Foreseeing from small pieces where a 2-RDM bound needs help: one C–S σ bond and three lone pairs of the methanethiolate ion

The methanethiolate ion (CH₃S⁻, SMILES C[S-]). Its heavy atoms lie along y. Bond lengths in Å: C–S 1.80. We keep 8 electrons in 7 localized RHF/6-31G* orbitals, and freeze the other 18. Filled in the mean field: 1 = s(S), 2 = σ(C–S), 3 = px(S), 4 = pz(S). Empty: 5 = σ*(C–S), 6 = outer px(S), 7 = outer pz(S). Outer orbitals lie beyond the valence shells.

H = Σ h_pq E_pq + ½ Σ (pq|rs)(E_pq E_rs − δ_qr E_ps), where E_pq = a_p†a_q + b_p†b_q, and a and b annihilate up and down electrons. Our bounds are for this finite model, defined by these rounded integrals, with h_pq = h_qp, (pq|rs) = (qp|rs) = (rs|pq) and all others zero. Repulsion integrals under 15 were replaced by their mean field. All energies are in millihartree.
h11 = −3268, h22 = −3164, h33 = −2782, h44 = −2782, h55 = −2458, h66 = −1938, h77 = −1938, h12 = −260, h15 = 66, h25 = 335, h36 = 603, h47 = 603
(11|11) = 532, (11|22) = 350, (11|33) = 443, (11|44) = 443, (11|55) = 386, (11|66) = 379, (11|77) = 379, (22|22) = 621, (22|33) = 368, (22|44) = 368, (22|55) = 522, (22|66) = 332, (22|77) = 332, (33|33) = 440, (33|44) = 392, (33|55) = 370, (33|66) = 379, (33|77) = 344, (44|44) = 440, (44|55) = 370, (44|66) = 344, (44|77) = 379, (55|55) = 492, (55|66) = 332, (55|77) = 332, (66|66) = 350, (66|77) = 316, (77|77) = 350
(12|12) = 18, (13|13) = 90, (14|14) = 90, (15|15) = 52, (16|16) = 27, (17|17) = 27, (23|23) = 21, (24|24) = 21, (25|25) = 125, (34|34) = 24, (35|35) = 19, (36|36) = 71, (45|45) = 19, (47|47) = 71, (56|56) = 18, (57|57) = 18, (67|67) = 17
(11|15) = 31, (11|25) = −88, (11|36) = −102, (11|47) = −102, (22|12) = 36, (22|15) = −73, (22|25) = 48, (22|36) = −86, (22|47) = −86, (33|12) = 19, (33|25) = −67, (33|36) = −93, (33|47) = −82, (44|12) = 19, (44|25) = −67, (44|36) = −82, (44|47) = −93, (55|12) = 19, (55|15) = −42, (55|25) = 30, (55|36) = −86, (55|47) = −86, (66|12) = 20, (66|15) = −18, (66|25) = −59, (66|36) = −73, (66|47) = −68, (77|12) = 20, (77|15) = −18, (77|25) = −59, (77|36) = −68, (77|47) = −73
(12|15) = −27, (12|25) = −16, (12|36) = −16, (12|47) = −16, (13|16) = −32, (13|23) = 19, (13|26) = −17, (13|35) = −17, (13|56) = 26, (14|17) = −32, (14|24) = 19, (14|27) = −17, (14|45) = −17, (14|57) = 26, (15|36) = 19, (15|47) = 19, (23|35) = −17, (23|56) = 15, (24|45) = −17, (24|57) = 15, (25|36) = 35, (25|47) = 35, (34|67) = 17, (35|56) = −15, (36|47) = 53, (45|57) = −15

We want to raise a lower bound on the energy E of the lowest singlet. In a large molecule, trying every condition would be too slow. Can small pieces of it, as in the method of increments, tell us which to add? The variational 2-RDM (two-electron reduced density matrix) lower bound, or bootstrap, is a semidefinite program. Its unknowns are the one- and two-body moments (expectation values), and it minimizes ⟨H⟩ under conditions that the true state meets. The moments that it finds, the minimizer, need not be those of any state. They can be taken real, and averaged over spin rotations and the changes of orbitals' signs that leave H unchanged. We start with the sum rules ⟨N⟩ = 8, ⟨E_pq N⟩ = 8⟨E_pq⟩ and ⟨S²⟩ = 0, and with ⟨O†O⟩ ≥ 0 for every O that removes two electrons (the P condition), adds two (Q) or moves one (G). At each step we try several further conditions, and keep the cheapest that gains at least two thirds as much as the best.

For orbital 1, say, α1 = a1†a1, β1 = b1†b1, α1′ = 1 − α1, n1 = E11, m1 = 2 − n1, S1 is its spin, and z1, s1 and d1 project on zero, single and double occupation. A configuration lists the number of electrons in each orbital. The upper bound comes from a trial state, here the lowest singlet eigenvector, at −13066.337. Its main configurations, with their weights rounded down, are 2222000 97.6%, 2022200 0.79%, 2211011 0.47%, 2202020 0.24%, 2220002 0.24%, 2112110 0.13%. Numbers are computed in floating point unless they are called proved. Proved bounds are rounded outwards. Unproved energies and gains can be off by 1 in their last digit, as we round them so that they add up. Working uses the printed numbers, an expectation value given without working uses the unrounded moments, and a 0 may be a small number rounded.

We group each empty orbital with the filled one with which it has the largest exchange integral (pq|pq), which gives {1}, {2,5}, {3,6} and {4,7}. A piece is a few of these groups, with the other orbitals frozen at their mean-field occupations. P, Q and G are exact for two electrons or two holes, so the error starts with pairs of groups. We compare them with the lowest singlet of each such piece that has two to four empty orbitals.
piece | filled orbitals | largest integral that excites both | gap
{2,3,5,6} | σ(C–S) and px(S) | (25|36) = 35 | 0.353
{2,4,5,7} | σ(C–S) and pz(S) | (25|47) = 35 | 0.353
{3,4,6,7} | px(S) and pz(S) | (36|47) = 53 | 0.113
If these errors simply added, the whole bound's would be 0.819.

Step 1. P, Q and G give −13068.054, which leaves a gap of 1.717. We show a few of the moments, rounded, in units of 10⁻⁵. We mostly pick ones that differ a lot from the trial state's, or that a test below depends on.
moment | meaning | trial state | minimizer
d5 | σ*(C–S) doubly occupied | 1003 | 1099
z1 | s(S) empty | 112 | 196
n5n6 | electrons in σ*(C–S) times electrons in outer px(S) | 216 | 667
S3·S4 | spin correlation of px(S) and pz(S) | −2 | 80
S6·S7 | spin correlation of outer px(S) and outer pz(S) | −2 | 80
E61² | a pair from s(S) to outer px(S) | −2231 | −4103
E71² | a pair from s(S) to outer pz(S) | −2231 | −4103
Against the trial state, the minimizer changes the terms of H that move no electrons by +2.51. Among the others, it saves most on moving a pair from s(S) to outer px(S) (−0.51), then a pair from s(S) to outer pz(S) (−0.51), then a pair from px(S) to outer px(S) (−0.45).
With K = n5 + n6 + n7 electrons excited, ⟨K(K − 1)⟩/⟨K⟩ would be 1 for double excitations alone. It is 1.04 in the trial state and 1.48 in the minimizer, whose excitations come in larger bunches.

To find the numbered tests, we scan thousands of simple inequalities at the minimizer, and pick a few that it breaks, favouring short ones with a large estimated gain.

(1) An odd number of electrons in σ(C–S) leaves a net spin. With Y = m2 − 1 and T = 2 S1 + S2 + 2 S5, Y + 2Tz is odd, so its square is at least 1, and averaging over rotations gives 3Y² + 4T² ≥ 3.
⟨Y²⟩ = ⟨1 − m2 + 2 z2⟩ = 100000 − 2050 + 2(841) = 99632
⟨T²⟩ = ⟨3 s1 + ¾ s2 + 3 s5 + 4 S1·S2 + 8 S1·S5 + 4 S2·S5⟩ = 3(64) + ¾(368) + 3(258) + 4(−12) + 8(−53) + 4(−164) = 114
⟨3Y² + 4T² − 3⟩ = 3(99632) + 4(114) − 300000 = −648, which is impossible. The trial state gives 37.

Erdahl's T2 condition is ⟨O†O + OO†⟩ ≥ 0 for any sum O of products of a creator followed by two annihilators. The three-body terms cancel.
(2) This tests the amplitude for moving two electrons from px(S) and σ*(C–S) to s(S) and outer px(S) with the T2 operators u = b1†a1b3, v = b5†a1b6 and w = b2†a1b3, writing (u,v) for ⟨u†v + vu†⟩.
(u,u) = ⟨α1β1′β3 + α1′β1β3′⟩ = ⟨½ m1 − z1 − ⅔ S1·S3⟩ = ½(456) − 196 − ⅔(10) ≈ 25.3
(v,v) = ⟨α1β5′β6 + α1′β5β6′⟩ = ⟨½ n6 + ¼ m1n5 − ¼ m1n6 − ¼ n5n6 + ⅓ S1·S5 − ⅓ S1·S6 − ⅓ S5·S6⟩ = ½(1359) + ¼(801) − ¼(305) − ¼(667) + ⅓(−53) − ⅓(−2) − ⅓(15) ≈ 615
(w,w) = ⟨α1β2′β3 + α1′β2β3′⟩ = ⟨½ m2 − ¼ m1m2 + ¼ m1m3 − ¼ m2m3 + ⅓ S1·S2 − ⅓ S1·S3 − ⅓ S2·S3⟩ = ½(2050) − ¼(230) + ¼(166) − ¼(451) + ⅓(−12) − ⅓(10) − ⅓(−4) ≈ 890
(u,v) = ⟨b1†b6†b5b3⟩ = ⟨⅙ E13E65 − ⅙ E63E15⟩ = ⅙(−273) − ⅙(567) = −140
(u,w) = ⟨−b2†b1 + b2†b1α1′ + b2†b1β3′⟩ = ⟨−½ E21 + ½ E21m1 + ⅙ E21m3 + ⅙ E23E31⟩ = −½(233) + ½(101) + ⅙(−105) + ⅙(−76) ≈ −96
(v,w) = ⟨b2†b6†b5b3⟩ = ⟨⅙ E23E65 − ⅙ E63E25⟩ = ⅙(−782) − ⅙(1526) ≈ −385
For O = 9u + 3v + 2w, (O,O) = 81(25.3) + 9(615) + 4(890) + 54(−140) + 36(−96) + 12(−385) ≈ −4492, which is impossible. The trial state gives 1008.

T1 is like T2, but for products of three annihilators. Braces limit O to some orbitals. Doublet or quartet limits O to that spin. We can ask that a few orbitals have a positive reduced density matrix, with only the electron numbers and spins that the other orbitals can complete. Its higher moments are new unknowns, shared with any other condition on those orbitals.
A condition's cost is its number of Lagrange multipliers: one for an equation or inequality, and r(r + 1)/2 for each spin block with r rows, which makes 3724 for P, Q and G. Its gain is the rise in the bound when we add it and solve again. Its gain in its piece is defined in the same way, for the piece made of its own orbitals, with the conditions kept so far that lie there.
condition | cost | gain in its piece | gain
T1 on {2,3,5,6} | 220 | 0.319 | 0.049
quartet T2 on {2,3,5,6} | 300 | 0.319 | 0.159
quartet T2 on {2,4,5,7} | 300 | 0.319 | 0.159
quartet T2 on {3,4,6,7} | 300 | 0.019 | 0.125
density matrix of {2,4,5,7} | 902 | 0.353 | 0.249
density matrix of {3,4,6,7} | 902 | 0.113 | 0.286
We keep the density matrix of {3,4,6,7}, and the gap falls to 1.431.

Step 2. The unit is now 10⁻⁴.
moment | meaning | trial state | minimizer
z1 | s(S) empty | 11 | 19
m2n5 | holes in σ(C–S) times electrons in σ*(C–S) | 361 | 386
n5n6 | electrons in σ*(C–S) times electrons in outer px(S) | 22 | 64
n5n7 | electrons in σ*(C–S) times electrons in outer pz(S) | 22 | 64
E63E74 | electrons from px(S) to outer px(S) and from pz(S) to outer pz(S) | −1399 | −1463
⟨K(K − 1)⟩/⟨K⟩ is 1.43, against 1.04 in the trial state.

The negative eigenvalues of the whole T1 matrix, over spin orbitals, add up to −234 in those units, with most weight on products of the orbitals 255 (7%), 155 (6%), 256 (5%) and 257 (5%). Those of T2 add up to −1560, led by 5†25 (3%), 3†25 (2%), 4†25 (2%) and 5†36 (2%).

(3) An odd number of electrons in σ(C–S) and σ*(C–S) leaves a net spin. With Y = m2 − n5 + 1 and T = 2 S1 + S2 + S5, Y + 2Tz is odd, so 3Y² + 4T² ≥ 3.
⟨Y²⟩ = ⟨1 + 3 m2 − n5 + 2 z2 + 2 d5 − 2 m2n5⟩ = 10000 + 3(205) − 241 + 2(84) + 2(106) − 2(386) = 9982
⟨T²⟩ = ⟨3 s1 + ¾ s2 + ¾ s5 + 4 S1·S2 + 4 S1·S5 + 2 S2·S5⟩ = 3(7) + ¾(36) + ¾(28) + 4(−1) + 4(−6) + 2(−17) = 7
⟨3Y² + 4T² − 3⟩ = 3(9982) + 4(7) − 30000 = −26, which is impossible. The trial state gives 2.7.

(4) This tests the amplitude for moving an electron from s(S) to σ(C–S) with the T2 operators u = b1†a1a5, v = b2†a1a5 and w = b5†a1a5.
(u,u) = ⟨α1β1′α5 + α1′β1α5′⟩ = ⟨½ m1 − z1 + ⅔ S1·S5⟩ = ½(45) − 19 + ⅔(−6) = −0.5, which is already impossible
(v,v) = ⟨α1β2′α5 + α1′β2α5′⟩ = ⟨½ m1 − ¼ m1m2 − ¼ m1n5 + ¼ m2n5 + ⅓ S1·S2 + ⅓ S1·S5 + ⅓ S2·S5⟩ = ½(45) − ¼(23) − ¼(79) + ¼(386) + ⅓(−1) + ⅓(−6) + ⅓(−17) = 85.5
(w,w) = ⟨α1α5β5′ + α1′α5′β5⟩ = ⟨½ n5 − d5 + ⅔ S1·S5⟩ = ½(241) − 106 + ⅔(−6) = 10.5
(u,v) = ⟨b2†b1α1′ − b2†b1α5⟩ = ⟨½ E21m1 − ⅓ E21n5 − ⅙ E51E25⟩ = ½(10) − ⅓(59) − ⅙(−9) ≈ −13.2
(u,w) = ⟨b5†b1α1′ − b5†b1α5⟩ = ⟨−½ E51n5 + ½ E51m1⟩ = −½(0) + ½(3) = 1.5
(v,w) = ⟨b5†b2α1′ − b5†b2α5⟩ = ⟨−½ E52n5 + ⅓ E52m1 − ⅙ E51E12⟩ = −½(−6) + ⅓(−6) − ⅙(2) ≈ 0.7
For O = 7u + v − w, (O,O) = 49(−0.5) + 85.5 + 10.5 + 14(−13.2) − 14(1.5) − 2(0.7) ≈ −136, which is impossible. The trial state gives 19.6.

T2′ extends T2 by letting each of its two squares add its own single annihilators, on any of the same orbitals, to O.
condition | cost | gain in its piece | gain
quartet T2 on {2,3,5,6} | 300 | 0.319 | 0.115
quartet T2 on {2,4,5,7} | 300 | 0.319 | 0.115
quartet T2 on {3,4,6,7} | 300 | 0.000 | 0.000
T1 on {1,2,4,5,7} | 875 | 0.450 | 0.223
density matrix of {2,3,5,6} | 902 | 0.353 | 0.193
density matrix of {2,4,5,7} | 902 | 0.353 | 0.193
quartet T2 on {1,2,4,5,7} | 1275 | 0.515 | 0.621
T2′ on {2,4,5,7} | 2928 | 0.353 | 0.116
The last addition has cut the gain of quartet T2 on {3,4,6,7} from 0.125 to 0.000. We keep quartet T2 on {1,2,4,5,7}, and the gap falls to 0.810.

Step 3.
moment | meaning | trial state | minimizer
z3 | px(S) empty | 28 | 32
m3n5 | holes in px(S) times electrons in σ*(C–S) | 32 | 62
n5n6 | electrons in σ*(C–S) times electrons in outer px(S) | 22 | 63
E74² | a pair from pz(S) to outer pz(S) | −1004 | −1048
E61E13 | electrons from s(S) to outer px(S) and from px(S) to s(S) | 2 | 15
⟨K(K − 1)⟩/⟨K⟩ is 1.23, against 1.04 in the trial state.

(5) This tests the amplitude for moving an electron from px(S) to outer px(S) with the T2 operators u = b3†a3a6, v = b1†a1a3 and w = b1†a1a6.
(u,u) = ⟨α3β3′α6 + α3′β3α6′⟩ = ⟨½ m3 − z3 + ⅔ S3·S6⟩ = ½(131) − 32 + ⅔(−50) ≈ 0.2
(v,v) = ⟨α1β1′α3 + α1′β1α3′⟩ = ⟨½ m1 − z1 + ⅔ S1·S3⟩ = ½(44) − 15 + ⅔(2) ≈ 8.3
(w,w) = ⟨α1β1′α6 + α1′β1α6′⟩ = ⟨½ m1 − z1 + ⅔ S1·S6⟩ = ½(44) − 15 + ⅔(−2) ≈ 5.7
(u,v) = ⟨a6†b1†b3a1⟩ = ⟨−⅙ E63m1 + ⅓ E61E13⟩ = −⅙(7) + ⅓(15) ≈ 3.8
(u,w) = ⟨−a1†b3†b1a3⟩ = ⟨⅔ S1·S3⟩ = ⅔(2) ≈ 1.3
(v,w) = ⟨−a6†a3α1′ + a6†a3β1′⟩ = ⟨⅙ E63m1 − ⅓ E61E13⟩ = ⅙(7) − ⅓(15) ≈ −3.8
For O = 4u − 2v − w, (O,O) = 16(0.2) + 4(8.3) + 5.7 − 16(3.8) − 8(1.3) + 4(−3.8) ≈ −44, which is impossible. The trial state gives 35.

From here on, if no candidate gains much, we also try T2′ on one or two pieces of three groups, which we pick by an estimate on the whole molecule.
condition | cost | gain in its piece | gain
T1 on {2,4,5,7} | 220 | 0.319 | 0.000
quartet T2 on {2,3,5,6} | 300 | 0.319 | 0.132
T1 on {1,2,4,5,7} | 875 | 0.004 | 0.003
quartet T2 on {1,2,3,5,6} | 1275 | 0.515 | 0.365
quartet T2 on {2,3,4,5,6,7} | 4095 | 0.514 | 0.136
We keep quartet T2 on {1,2,3,5,6}, and the gap falls to 0.445.

In one more step we solve with 6 conditions, but the one that we would keep narrows the gap by only 3%. We stop without it.

At two of the three steps, a condition with the largest gain in its piece also gained most in the whole. These three additions cost 3452. Leaving out each addition in turn would lose 0.082, 0.365 and 0.365. For comparison, P, Q and G would leave 0.600 with all of T1 at a cost of 6958, or 0.044 with all of T2′ at a cost of 74781.

For the conditions that we kept, the Lagrange multipliers write H as a constant plus terms with nonnegative expectation values (a sum-of-squares certificate, too long to print). Rounding them and the trial state, checking in exact arithmetic and rounding the result outwards proves −13066.782 ≤ E ≤ −13066.336.
Evaluating the certificate in the trial state shows where the remaining gap is, rounded so as to add up: 0.012 in P, 0.062 in Q, 0.151 in G, 0.053 in the density matrix of {3,4,6,7}, 0.083 in quartet T2 on {1,2,4,5,7} and 0.084 in quartet T2 on {1,2,3,5,6}.